A nonomino in the magnetic field B = 2

■ · ■ ■
■ ■ ■ ■
■ ■ · ·

These unit squares have the origin at the picture's lower left corner. Bound the lowest eigenvalue λ₁ of the continuum (−i∇ − A)², with curl A = B and hard walls.

Bounds, including that on |A|, are rounded outwards (lower ones down, upper ones up). Percentages come from the printed bounds.

The flux is 2×9/2π = 2.86 quanta. Take A = B(−0.6y + 0.9, 0.4x − 0.8).

hull corner | A/B | squared
(0, 3) | (−0.9, −0.8) | 1.45
(0, 0) | (0.9, −0.8) | 1.45
(2, 0) | (0.9, 0) | 0.81
(4, 1) | (0.3, 0.8) | 0.73
(4, 3) | (−0.9, 0.8) | 1.45

So |A| ≤ 1.21B, and by the triangle inequality no √λₙ moves faster than 1.21 per unit of B. If the bound so carried for level n exceeds Ritz value n − 1, Lehmann–Goerisch restores tight lower bounds below n. Each step thus spends at least one level. At B = 0, where Lehmann–Goerisch starts the chain from Liu's bound on a higher level, 4.3696 ≤ λ₁ ≤ 4.3701. Each row carries one bound to the next field, checks it against the Ritz value below it, and encloses λ₁ there.

at the old B | new B | carried bound | Ritz | λ₁
λ₂₁ ≥ 40.50 | 0.02 | (√40.50 − 0.0242)² ≥ 40.19 | λ₂₀ ≤ 39.01 | 4.369 to 4.371
λ₂₀ ≥ 38.66 | 0.12 | (√38.66 − 0.121)² ≥ 37.16 | λ₁₉ ≤ 36.38 | 4.370 to 4.372
λ₁₉ ≥ 36.09 | 0.14 | (√36.09 − 0.0242)² ≥ 35.79 | λ₁₈ ≤ 35.23 | 4.370 to 4.372
λ₁₈ ≥ 34.89 | 0.3 | (√34.89 − 0.1936)² ≥ 32.64 | λ₁₇ ≤ 32.08 | 4.375 to 4.377
λ₁₇ ≥ 31.91 | 0.32 | (√31.91 − 0.0242)² ≥ 31.63 | λ₁₆ ≤ 31.21 | 4.376 to 4.378
λ₁₆ ≥ 30.98 | 0.46 | (√30.98 − 0.1694)² ≥ 29.12 | λ₁₅ ≤ 28.79 | 4.384 to 4.386
λ₁₄ ≥ 28.04 | 0.7 | (√28.04 − 0.2904)² ≥ 25.04 | λ₁₃ ≤ 24.84 | 4.404 to 4.406
λ₁₂ ≥ 24.24 | 0.72 | (√24.24 − 0.0242)² ≥ 24.00 | λ₁₁ ≤ 23.63 | 4.406 to 4.408
λ₁₁ ≥ 23.48 | 0.86 | (√23.48 − 0.1694)² ≥ 21.86 | λ₁₀ ≤ 21.59 | 4.422 to 4.424
λ₁₀ ≥ 21.50 | 1.06 | (√21.50 − 0.242)² ≥ 19.31 | λ₉ ≤ 19.17 | 4.450 to 4.452
λ₉ ≥ 19.12 | 1.28 | (√19.12 − 0.2662)² ≥ 16.86 | λ₈ ≤ 16.65 | 4.487 to 4.489
λ₈ ≥ 16.59 | 1.42 | (√16.59 − 0.1694)² ≥ 15.23 | λ₇ ≤ 15.01 | 4.514 to 4.516
λ₇ ≥ 14.98 | 1.56 | (√14.98 − 0.1694)² ≥ 13.69 | λ₆ ≤ 13.61 | 4.544 to 4.545
λ₆ ≥ 13.54 | 1.72 | (√13.54 − 0.1936)² ≥ 12.15 | λ₅ ≤ 12.00 | 4.581 to 4.583
λ₅ ≥ 11.94 | 1.92 | (√11.94 − 0.242)² ≥ 10.32 | λ₄ ≤ 10.21 | 4.633 to 4.635
λ₄ ≥ 10.13 | 2 | (√10.13 − 0.0968)² ≥ 9.523 | λ₃ ≤ 8.963 | 4.65548 to 4.65643

After 16 steps with 1281 quintic functions (7.8 s), 4.65548 ≤ λ₁ ≤ 4.65643, a width of 0.33% of the magnetic shift, which is about 4.65643 − 4.3696 = 0.28683. Also 5.066 ≤ λ₂ ≤ 5.067 and 8.942 ≤ λ₃ ≤ 8.963. The Landau bound λ₁ ≥ B reaches 43% of λ₁, and the diamagnetic bound, which is the field-free 4.3696, reaches 94%. Uncertified, the field-free state has the position covariance C ≈ [0.7961, 0.2993; 0.2993, 0.2791], so its shift B² det C/tr C ≈ 0.493 in the best linear gauge is 1.72 times the true one.